Two-electron density-matrix bounds for arsabenzene (C₅H₅As) with C1–H1 at 1.3 Å, (8e, 8o)

The model geometry is planar C2v, with these bond lengths in Å: C1–C2, C1–C5 1.39; C2–C3, C4–C5 1.38; C3–As, C4–As 1.85; C1–H1 1.08; C2–H2, C5–H5 1.08; C3–H3, C4–H4 1.09. Angles: C5–C1–C2 124°, C3–C2–C1 124°, H2–C2–C1 117°, H3–C3–C2 117°. From there C1–H1 is set to 1.3 Å, the pieces moving rigidly. H is the Coulomb Hamiltonian of 8 electrons in the 8 natural orbitals of a ¹A₁ CASSCF/def2-SVP solution, with 30 inner orbitals (16 a₁, 1 a₂, 3 b₁, 10 b₂) kept full. This finite model is defined by its integrals in double precision, and its lower bounds say nothing about the continuum.

Orbitals (C2v labels; main atomic weights):
1 (a₁): σ(C1–H1); H1 1s 47%, C1 2p 40%
2 (b₁): π(C–C, C–As); C2/C5 2p 41%, C3/C4 2p 29%, C1 2p 21%
3 (a₂): π(C2–C3, C4–C5); C3/C4 2p 51%, C2/C5 2p 48%
4 (b₁): π(C–C, C–As); As 4p 43%, C1 2p 28%
5 (b₁): π*(C–C, C–As); As 4p 40%, C1 2p 28%, C3/C4 2p 24%
6 (a₂): π*(C2–C3, C4–C5); C2/C5 2p 51%, C3/C4 2p 48%
7 (b₁): π*(C–C, C–As); C2/C5 2p 42%, C3/C4 2p 27%, C1 2p 23%
8 (a₁): σ*(C1–H1); H1 1s 52%, C1 2p 30%

The determinant Φ with occupations |22220000⟩ lies at −2425.9786 hartree. E is H's lowest singlet eigenvalue, in millihartree (mEh) from there, and −E will be called the correlation energy. How closely does each positivity condition bound E, and what does it forbid?

Energy bounds are rounded outwards (lower ones down, upper ones up). The gaps and percentages that follow come from the printed numbers, and are rounded down where marked ≥.

⟨H⟩ is linear in the one- and two-electron density matrices (the moments), so its minimum under conditions that every state obeys is a lower bound, here certified in interval arithmetic. The minimizing moments are called the optimum. With annihilators a, occupations n = a†a and their total N, ⟨B†B⟩ ≥ 0 for any linear combination B of monomials aa (D), a†a† (Q) or a†a (G). For aaa (T1) or a†aa (T2), the three-electron terms cancel in ⟨B†B + BB†⟩ ≥ 0. The moments are spin-invariant, and obey the sum rules ⟨X(N − 8)⟩ = ⟨XS_z⟩ = 0 for X = 1 or a†a. So the 8 electrons form 10 singlet and 18 triplet pairs, as do the 8 holes. The 352 distinct moments fill blocks of these sizes.
operators | A₁ | A₂ | B₁ | B₂
D, Q, spin 0 | 16 | 4 | 8 | 8
D, Q, spin 1 | 8 | 4 | 8 | 8
G, spin 0 | 24 | 8 | 16 | 16
G, spin 1 | 24 | 8 | 16 | 16
T1, spin 1/2 | 42 | 42 | 52 | 32
T1, spin 3/2 | 14 | 14 | 12 | 16
T2, spin 1/2 | 128 | 128 | 160 | 96
T2, spin 3/2 | 56 | 56 | 64 | 48

H couples Φ by V = 71 mEh to a function with occupations |22202000⟩ that lies Δ = 386 above it, so those two alone reach about Δ/2 − √(V² + Δ²/4) = −13. Full CI (492 ¹A₁ functions) gives a state Ψ with the leading weights |22220000⟩ 0.850, |22202000⟩ 0.034, |22111100⟩ 0.033, |22020200⟩ 0.019, |21120110⟩ 0.014, |02220002⟩ 0.014 and occupations 1.964, 1.954, 1.898, 1.870, 0.133, 0.102, 0.043, 0.036. Ψ proves E ≤ −101.288 and is numerically exact, so a lower bound's gap to that is its own slack. Among cheaper upper bounds, CISD (51 functions) gives −91.4, CISDT (159 functions) gives −92.7 and CISDTQ (333 functions) gives −100.95.

In the ladder, Pauli caps each spin orbital at one electron. An eigenvalue is the least value of a condition's mean square over B with coefficients of norm 1, and the last column has those below −10⁻⁵ of the next two conditions, at each optimum.
conditions | E ≥ | gap | gap over −E | seconds | eigenvalues
D | −3117 | 3015.712 | 2977% | 0.06 | Q −3.0, G −12
D+Pauli | −2239 | 2137.712 | 2111% | 0.04 | Q −1.0, G −5.7
DQ | −976 | 874.712 | 864% | 0.06 | G −3.0, T1 −0.50
DG | −121.5 | 20.212 | 20% | 0.09 | Q −0.049, T1 −0.054
DQG | −117.06 | 15.772 | 16% | 0.1 | T1 −0.016, T2 −0.022
DQG+T1 | −105.63 | 4.342 | 4.3% | 0.2 | T2 −0.0046
DQG+T2 | −102.057 | 0.769 | 0.76% | 1.4 | T1 −0.00008
DQG+T1+T2 | −102.053 | 0.765 | 0.76% | 1.4 | –

D alone lets orbital 1 [σ(C1–H1)] hold 3.85 electrons, and Pauli closes 29% of the D gap.

The D+Pauli optimum violates Q, for example on orbital 1 [σ(C1–H1)]. For B = a†₁↑a†₁↓, B†B = (1−n₁↑)(1−n₁↓) = 1 − n₁↑ − n₁↓ + n₁↑n₁↓ has the mean 0.016 in Ψ, but −0.940 in that optimum. In all, Q closes 59% of the D+Pauli gap. Imposing this inequality alone gives E ≥ −1902, or 27% of the gain from Q.

The DQ optimum violates G, for example on orbitals 4 [π(C–C, C–As)] and 5 [π*(C–C, C–As)]. Take B₁ = a†₅↓a₄↓ and B₂ = a†₄↑a₅↑.
rounded mean of | Ψ | DQ
B₁†B₁ = n₄↓(1−n₅↓) = n₄↓ − n₄↓n₅↓ | 0.916 | −0.201
B₂†B₂ = (1−n₄↑)n₅↑ = n₅↑ − n₄↑n₅↑ | 0.048 | −0.201
B₁†B₂ = a†₄↓a₅↓a†₄↑a₅↑ = a†₄↑a†₄↓a₅↓a₅↑ | −0.183 | −0.500
The last column's −0.201 for B₁ is already impossible, and the cross term makes it worse. For B = B₁ + B₂, ⟨B†B⟩ = −0.201 − 0.201 − 2×0.500 = −1.402, against 0.598 in Ψ. In all, G closes 98% of the DQ gap. Imposing this 2×2 block alone gives E ≥ −970, or 0.7% of the gain from G. All of G on these 2 orbitals gives E ≥ −967, or 1.0% of that gain.

The DG optimum violates Q, for example on orbitals 1 [σ(C1–H1)], 4 [π(C–C, C–As)] and 5 [π*(C–C, C–As)]. Take B₁ = a†₅↑a†₅↓, B₂ = a†₄↑a†₄↓ and B₃ = a†₁↑a†₁↓.
rounded mean of | Ψ | DG
B₁†B₁ = (1−n₅↑)(1−n₅↓) = 1 − n₅↑ − n₅↓ + n₅↑n₅↓ | 0.907 | 0.912
B₂†B₂ = (1−n₄↑)(1−n₄↓) = 1 − n₄↑ − n₄↓ + n₄↑n₄↓ | 0.039 | 0.033
B₃†B₃ = (1−n₁↑)(1−n₁↓) = 1 − n₁↑ − n₁↓ + n₁↑n₁↓ | 0.016 | 0.018
B₁†B₂ = a₅↓a₅↑a†₄↑a†₄↓ = a†₄↑a†₄↓a₅↓a₅↑ | −0.183 | −0.181
B₁†B₃ = a₅↓a₅↑a†₁↑a†₁↓ = a†₁↑a†₁↓a₅↓a₅↑ | −0.007 | −0.060
B₂†B₃ = a₄↓a₄↑a†₁↑a†₁↓ = a†₁↑a†₁↓a₄↓a₄↑ | 0.002 | −0.008
For B = B₁ + 3B₂ + 2B₃, the last column gives ⟨B†B⟩ = 0.912 + 9×0.033 + 4×0.018 − 6×0.181 − 4×0.060 − 12×0.008 = −0.141, against 0.220 in Ψ. In all, Q closes 22% of the DG gap. Imposing this 3×3 block alone gains next to nothing. All of Q on these 3 orbitals gains next to nothing.

The DQG optimum violates T1, for example on orbitals 3 [π(C2–C3, C4–C5)], 4 [π(C–C, C–As)], 5 [π*(C–C, C–As)], 6 [π*(C2–C3, C4–C5)] and 7 [π*(C–C, C–As)]. Take B₁ = a₇↑a₆↑a₅↑ and B₂ = a₇↑a₄↑a₃↑ (braces are anticommutators).
rounded mean of | Ψ | DQG
{B₁†, B₁} = n₅↑n₆↑n₇↑ + (1−n₅↑)(1−n₆↑)(1−n₇↑) = 1 − n₅↑ − n₆↑ − n₇↑ + n₅↑n₆↑ + n₅↑n₇↑ + n₆↑n₇↑ | 0.873 | 0.887
{B₂†, B₂} = n₃↑n₄↑n₇↑ + (1−n₃↑)(1−n₄↑)(1−n₇↑) | 0.015 | 0.005
{B₁†, B₂} = [n₇↑ + (1−n₇↑)]a†₅↑a†₆↑a₄↑a₃↑ = a†₅↑a†₆↑a₄↑a₃↑ | −0.078 | −0.096
In the last column the cross term's size exceeds the Cauchy–Schwarz limit √(0.887×0.005) = 0.067. For B = B₁ + 7B₂, ⟨B†B + BB†⟩ = 0.887 + 49×0.005 − 14×0.096 = −0.212, against 0.516 in Ψ. In all, T1 closes 72% of the DQG gap. Imposing this 2×2 block alone gives E ≥ −116.92, or 1.2% of the gain from T1. All of T1 on these 5 orbitals gives E ≥ −115.16, or 17% of that gain.

The DQG optimum violates T2, for example on orbitals 4 [π(C–C, C–As)], 6 [π*(C2–C3, C4–C5)] and 7 [π*(C–C, C–As)]. For B = a†₆↓a₇↑a₄↑, {B†, B} = n₄↑(1−n₆↓)n₇↑ + (1−n₄↑)n₆↓(1−n₇↑) = n₆↓ − n₄↑n₆↓ + n₄↑n₇↑ − n₆↓n₇↑ has the mean 0.009 in Ψ, but −0.004 in that optimum. In all, T2 closes 95% of the DQG gap. Imposing this inequality alone gives E ≥ −116.99, or 0.5% of the gain from T2. All of T2 on these 3 orbitals gives E ≥ −116.47, or 3.9% of that gain.

The DQG+T1 optimum violates T2, for example on orbitals 1 [σ(C1–H1)], 5, 7 [π*(C–C, C–As)] and 8 [σ*(C1–H1)]. Take B₁ = a†₇↓a₈↑a₁↑ and B₂ = a†₅↓a₈↑a₁↑.
rounded mean of | Ψ | DQG+T1
{B₁†, B₁} = n₁↑(1−n₇↓)n₈↑ + (1−n₁↑)n₇↓(1−n₈↑) = n₇↓ − n₁↑n₇↓ + n₁↑n₈↑ − n₇↓n₈↑ | 0.00046 | 0.00046
{B₂†, B₂} = n₁↑(1−n₅↓)n₈↑ + (1−n₁↑)n₅↓(1−n₈↑) | 0.00032 | 0.00015
{B₁†, B₂} = −[n₁↑n₈↑ − (1−n₁↑)(1−n₈↑)]a†₅↓a₇↓ = (1 − n₁↑ − n₈↑)a†₅↓a₇↓ | −0.00015 | −0.00048
In the last column the cross term's size exceeds the Cauchy–Schwarz limit √(0.00046×0.00015) = 0.00026. For B = B₁ + B₂, ⟨B†B + BB†⟩ = 0.00046 + 0.00015 − 2×0.00048 = −0.00035, against 0.00048 in Ψ. In all, T2 closes 82% of the DQG+T1 gap. Imposing this 2×2 block alone gives E ≥ −105.61, or 0.6% of the gain from T2. All of T2 on these 4 orbitals gives E ≥ −105.58, or 1.4% of that gain.

The optima's moments, here and above, are uncertified. In this selection, n with no arrow counts both spins, and S is an orbital's spin.
rounded mean of | Ψ | DQG+T1+T2 | DQG+T1 | DQG | DQ
n₁ | 1.964 | 1.963 | 1.960 | 1.960 | 1.000
n₂ | 1.954 | 1.953 | 1.952 | 1.943 | 1.000
n₃ | 1.898 | 1.896 | 1.888 | 1.887 | 1.000
n₄ | 1.870 | 1.868 | 1.862 | 1.858 | 1.000
n₅ | 0.133 | 0.136 | 0.144 | 0.146 | 1.000
n₆ | 0.102 | 0.105 | 0.113 | 0.112 | 1.000
n₇ | 0.043 | 0.044 | 0.043 | 0.055 | 1.000
n₈ | 0.036 | 0.036 | 0.037 | 0.040 | 1.000
a†₅↑a†₅↓a₄↓a₄↑ | −0.183 | −0.183 | −0.184 | −0.180 | −0.500
a†₆↑a†₆↓a₃↓a₃↑ | −0.140 | −0.140 | −0.143 | −0.136 | 0.305
a†₈↑a†₈↓a₁↓a₁↑ | −0.125 | −0.125 | −0.126 | −0.128 | 0.000
S₄·S₆ | −0.024 | −0.024 | −0.027 | −0.031 | 0.096
S₃·S₅ | −0.024 | −0.024 | −0.026 | −0.031 | 0.030

So −102.053 ≤ E ≤ −101.288. CISD provably holds at least 91.4/117.06 ≥ 78.0% of the correlation energy by DQG, and 91.4/102.053 ≥ 89.5% by DQG+T1+T2.